A ladder of bounds on the lowest ¹Σ⁺, ³Σ⁺ and ³Π levels of LiH₂³⁺ (line with spacings R and 3R/2, R = 1.25 bohr)

Two electrons move in the continuum around fixed nuclei: Li, H(1) and H(2) lie on a line in that order, with spacings R and 3R/2, where R = 1.25. In atomic units Ĥ = h₁ + h₂ + 1/r₁₂, with h = −∇²/2 − 3/r_Li − 1/r_H(1) − 1/r_H(2). Energies omit the nuclear repulsion, 3/1.25 + 1/1.875 + 3/3.125 ≈ 3.893. The point group is C∞v, of whose rotations about the z axis only multiples of 45° are used to sort the states. In each of the sectors ¹Σ⁺ (totally symmetric), ³Σ⁺ and ³Π (transforming like x), the levels are E₀ ≤ E₁ ≤ …, with each multiplet counted once. Enclose E₀.

Bounds are rounded outwards (lower ones and ρ down, upper ones up). Percentage gaps come from the printed numbers.

The simplest bound unites the centres. With the hydrogen-like g_A = −∇²/2 − 5/r_A, h = (3/5)g_Li + (1/5)g_H(1) + (1/5)g_H(2), so dropping the repulsion and filling each g's shells gives at least −25 for singlets (1s²) and −15.625 for triplets (1s 2s). The states of h below −0.56 are counted by the eigenvalues above 1 of its Birman–Schwinger kernel. Expanding that in 1950 Sturmians, with a bound on the rest, shows that eigenvalue number 32 is at most 0.981, so there are only 31: 11×σ + 6×π + 3×δ + φ. Gaussian orbitals |i⟩ approximate those, and 5×σ + 2×π + δ more allow for correlation. Bounds on their residuals prove h ≥ Σ eᵢ|i⟩⟨i| − 0.56(1 − P), where P projects on all 42. These are the main ones used below, with their radius about the centre of charge, their mean inverse distance from each kind of centre (which shows where they sit) and their e:

orbital | √⟨r²⟩ | ⟨1/r_Li⟩ | ⟨1/r_H(1)⟩ | ⟨1/r_H(2)⟩ | e
1σ | 1.01 | 2.98 | 0.84 | 0.33 | −5.640
2σ | 1.20 | 0.88 | 1.43 | 0.54 | −2.774
1π | 1.67 | 0.82 | 0.67 | 0.34 | −2.055
3σ | 2.28 | 0.64 | 0.58 | 0.66 | −1.860
4σ | 2.3 | 0.66 | 0.52 | 0.73 | −1.768
2π | 2.5 | 0.47 | 0.50 | 0.45 | −1.306
5σ | 2.8 | 0.47 | 0.57 | 0.33 | −1.257
3π | 3.5 | 0.41 | 0.37 | 0.25 | −1.042
4π | 3.7 | 0.33 | 0.33 | 0.37 | −0.831

¹Σ⁺ has 16·17/2 (σ⊗σ) + 8·9/2 (π⊗π) + 4·5/2 (δ⊗δ) + 1·2/2 (φ⊗φ) = 183 configurations. ³Σ⁺ has 16·15/2 (σ⊗σ) + 8·7/2 (π⊗π) + 4·3/2 (δ⊗δ) = 154 configurations. ³Π has 16·8 (σ⊗π) + 8·4 (π⊗δ) + 4·1 (δ⊗φ) = 164 configurations. Without repulsion a configuration has its bare energy, the sum of its e. A state with an electron outside P is only known to lie above −5.640 − 0.56 = −6.200, a ceiling on every bound from these orbitals. Bazley's projection restores part of the repulsion: by Cauchy–Schwarz, 1/r₁₂ is at least the operator that is (Q r₁₂ Q)⁻¹ on a set Q of configurations and 0 elsewhere, so that replacement lowers every level.

Alone in Q, a configuration is lifted by 1/⟨r₁₂⟩, which is less than its true ⟨1/r₁₂⟩, while the others stay at their bare energies. The lowest few are:

sector | configuration | bare | ⟨r₁₂⟩ | bare + 1/⟨r₁₂⟩ | ⟨1/r₁₂⟩
¹Σ⁺ | (1σ)² | −5.640 − 5.640 = −11.280 | 0.7351 | −9.92 | 1.86
¹Σ⁺ | 1σ 2σ | −5.640 − 2.774 = −8.414 | 1.540 | −7.76 | 0.888
¹Σ⁺ | 1σ 3σ | −5.640 − 1.860 = −7.500 | 2.242 | −7.05 | 0.650
¹Σ⁺ | 1σ 4σ | −5.640 − 1.768 = −7.408 | 2.419 | −6.99 | 0.606
³Σ⁺ | 1σ 2σ | −5.640 − 2.774 = −8.414 | 1.650 | −7.81 | 0.712
³Σ⁺ | 1σ 3σ | −5.640 − 1.860 = −7.500 | 2.295 | −7.06 | 0.562
³Σ⁺ | 1σ 4σ | −5.640 − 1.768 = −7.408 | 2.440 | −7.00 | 0.505
³Σ⁺ | 1σ 5σ | −5.640 − 1.257 = −6.897 | 2.670 | −6.52 | 0.455
³Π | 1σ 1π | −5.640 − 2.055 = −7.695 | 1.628 | −7.08 | 0.735
³Π | 1σ 2π | −5.640 − 1.306 = −6.946 | 2.691 | −6.57 | 0.452
³Π | 1σ 3π | −5.640 − 1.042 = −6.682 | 3.223 | −6.37 | 0.389
³Π | 1σ 4π | −5.640 − 0.831 = −6.471 | 3.810 | −6.21 | 0.325

With Q made of all configurations of the lowest orbitals (48 s in all), each sector's first two levels are bounded as follows:

orbitals | size of Q in ¹Σ⁺ | E₀ ≥ | E₁ ≥ | size of Q in ³Σ⁺ | E₀ ≥ | E₁ ≥ | size of Q in ³Π | E₀ ≥ | E₁ ≥
1 | 1 | −9.920 | −8.414 | 0 | −8.414 | −7.500 | 0 | −7.695 | −6.946
2 | 3 | −9.898 | −7.739 | 1 | −7.809 | −7.500 | 0 | −7.695 | −6.946
4 | 4 | −9.894 | −7.737 | 1 | −7.809 | −7.500 | 2 | −7.080 | −6.946
5 | 7 | −9.888 | −7.726 | 3 | −7.794 | −7.408 | 3 | −7.079 | −6.946
8 | 13 | −9.861 | −7.716 | 7 | −7.789 | −7.077 | 8 | −7.072 | −6.682
13 | 22 | −9.858 | −7.713 | 13 | −7.787 | −7.076 | 18 | −7.060 | −6.557
18 | 47 | −9.847 | −7.705 | 34 | −7.781 | −7.061 | 36 | −7.059 | −6.552
31 | 94 | −9.842 | −7.702 | 73 | −7.779 | −7.057 | 87 | −7.054 | −6.547
37 | 130 | −9.821 | −7.695 | 105 | −7.774 | −7.054 | 123 | −7.048 | −6.538
42 | 183 | −9.707 | −7.659 | 154 | −7.756 | −7.038 | 164 | −7.029 | −6.534

For a normalized ψ of K symmetrized correlated Gaussians, λ = ⟨Ĥ⟩ is an upper bound and r = (Ĥ − λ)ψ is the residual. If λ < ρ ≤ E₁, then (Ĥ − E₀)(Ĥ − ρ) ≥ 0, which gives Temple's E₀ ≥ λ − ‖r‖²/(ρ − λ). Even with half its kinetic energy, h is certified to stay above −11. So with T the electrons' kinetic energy and any s > 0, Ĥ + c ≥ (T + s)/2 for c = 22 + s/2. Dividing the product by Ĥ + c discounts the residual's short wavelengths, and gives the weighted bound E₀ ≥ λ − μ(ρ + c)/(ρ − λ) for a certified μ ≥ 2⟨r|(T + s)⁻¹|r⟩. Both norms are rounded up far enough to cover the rounding of λ.

¹Σ⁺ has ρ = −7.659, s = 5 and c = 24.5:

K | λ | ‖r‖² | μ | Temple's bound | weighted bound | seconds
4 | −9.509 | 23.0 | 0.123 | −22.0 | −10.629 | 0.2
8 | −9.558 | 13.1 | 0.0307 | −16.46 | −9.831 | 0.4
16 | −9.5699 | 7.95 | 0.00636 | −13.74 | −9.6260 | 0.9
32 | −9.57232 | 3.01 | 0.000733 | −11.15 | −9.57878 | 1.8
64 | −9.572601 | 1.12 | 5.81×10⁻⁵ | −10.158 | −9.573113 | 4.8
128 | −9.5726211 | 0.432 | 3.97×10⁻⁶ | −9.799 | −9.5726561 | 14
256 | −9.57262243 | 0.305 | 4.90×10⁻⁷ | −9.733 | −9.57262675 | 54

In the last row ρ − λ = 1.91362243, so the weighted bound subtracts 4.90×10⁻⁷·16.841/1.91362243 ≤ 0.00000432.

³Σ⁺ has ρ = −7.038, s = 5 and c = 24.5:

K | λ | ‖r‖² | μ | Temple's bound | weighted bound | seconds
4 | −7.638 | 17.5 | 0.135 | −36.9 | −11.567 | 0.2
8 | −7.704 | 12.1 | 0.0583 | −25.9 | −9.233 | 0.4
16 | −7.734 | 7.76 | 0.0202 | −18.9 | −8.241 | 0.8
32 | −7.7441 | 3.51 | 0.00365 | −12.72 | −7.8344 | 1.6
64 | −7.74571 | 1.67 | 0.000380 | −10.11 | −7.75509 | 4.5
128 | −7.745851 | 0.586 | 3.91×10⁻⁵ | −8.574 | −7.746816 | 14
256 | −7.745864 | 0.331 | 5.65×10⁻⁶ | −8.214 | −7.746004 | 49

In the last row ρ − λ = 0.707864, so the weighted bound subtracts 5.65×10⁻⁶·17.462/0.707864 ≤ 0.000140.

³Π has ρ = −6.534, s = 5 and c = 24.5 (its Gaussians also reach ³Φ, which Bazley's bound puts above −6.200):

K | λ | ‖r‖² | μ | Temple's bound | weighted bound | seconds
4 | −6.958 | 16.2 | 0.0949 | −45.2 | −10.980 | 0.3
8 | −6.999 | 10.1 | 0.0298 | −28.8 | −8.151 | 0.7
16 | −7.014 | 4.77 | 0.00671 | −16.96 | −7.266 | 1.6
32 | −7.0171 | 2.73 | 0.00110 | −12.67 | −7.0581 | 3.6
64 | −7.01760 | 1.09 | 0.000181 | −9.28 | −7.02433 | 8.0
128 | −7.01766 | 0.451 | 4.02×10⁻⁵ | −7.951 | −7.01916 | 23
256 | −7.017681 | 0.401 | 1.20×10⁻⁵ | −7.847 | −7.018127 | 75

In the last row ρ − λ = 0.483681, so the weighted bound subtracts 1.20×10⁻⁵·17.966/0.483681 ≤ 0.000446.

Here are the lower bounds together. In brackets is each one's gap to the best upper bound, relative to the ionization energy (the ion's ground energy, from a separate trial function, less this level's upper bound: −5.637 + 9.572 = 3.935 for ¹Σ⁺, −5.637 + 7.745 = 2.108 for ³Σ⁺, −5.637 + 7.017 = 1.380 for ³Π).

method | ¹Σ⁺ | ³Σ⁺ | ³Π
united centres | −25 (392%) | −15.625 (374%) | −15.625 (624%)
bare | −11.280 (43%) | −8.414 (32%) | −7.695 (49%)
Bazley, one configuration | −9.920 (8.8%) | −7.809 (3.0%) | −7.081 (4.6%)
Bazley, 42 orbitals | −9.707 (3.4%) | −7.756 (0.48%) | −7.029 (0.82%)
Temple | −9.733 (4.1%) | −8.214 (22%) | −7.847 (60%)
weighted | −9.57262675 (0.00011%) | −7.746004 (0.0066%) | −7.018127 (0.032%)
E₀ ∈ | [−9.57262675, −9.57262243] | [−7.746004, −7.745864] | [−7.018127, −7.017681]

³Σ⁺ − ¹Σ⁺ is in [1.82661843, 1.82676275], and the first row whose bound on ³Σ⁺ proves that order is "bare". ³Π − ¹Σ⁺ is in [2.55449543, 2.55494575], and the first row whose bound on ³Π proves that order is "bare". Adding at least 3.893 for the centres puts ¹Σ⁺ above −5.680, at least 1.542 above separated ground-state Li⁺ + H⁺ + H⁺ (at most −(3 − 5/16)² ≤ −7.222, by a screened 1s² trial function). Adding at least 3.893 for the centres puts ³Σ⁺ above −3.854, at least 1.146 above separated ground-state Li²⁺ + H + H⁺ (−9/2 − 1/2 = −5). The lowest triplet is ³Σ⁺, as the same methods give ³Π ≥ −7.018127, ³Δ ≥ −6.391 and at least −6.200 in every other sector. The last trial functions have these means, which are not bounds (Σ runs over the electrons, and equivalent centres are averaged):

state | kinetic energy | r₁₂ | 1/r₁₂ | Σ1/r_Li | Σ1/r_H(1) | Σ1/r_H(2)
¹Σ⁺ | 7.203 | 0.874 | 1.546 | 5.314 | 1.720 | 0.659
³Σ⁺ | 5.810 | 1.91 | 0.616 | 3.701 | 2.102 | 0.967
³Π | 5.341 | 1.96 | 0.611 | 3.612 | 1.453 | 0.680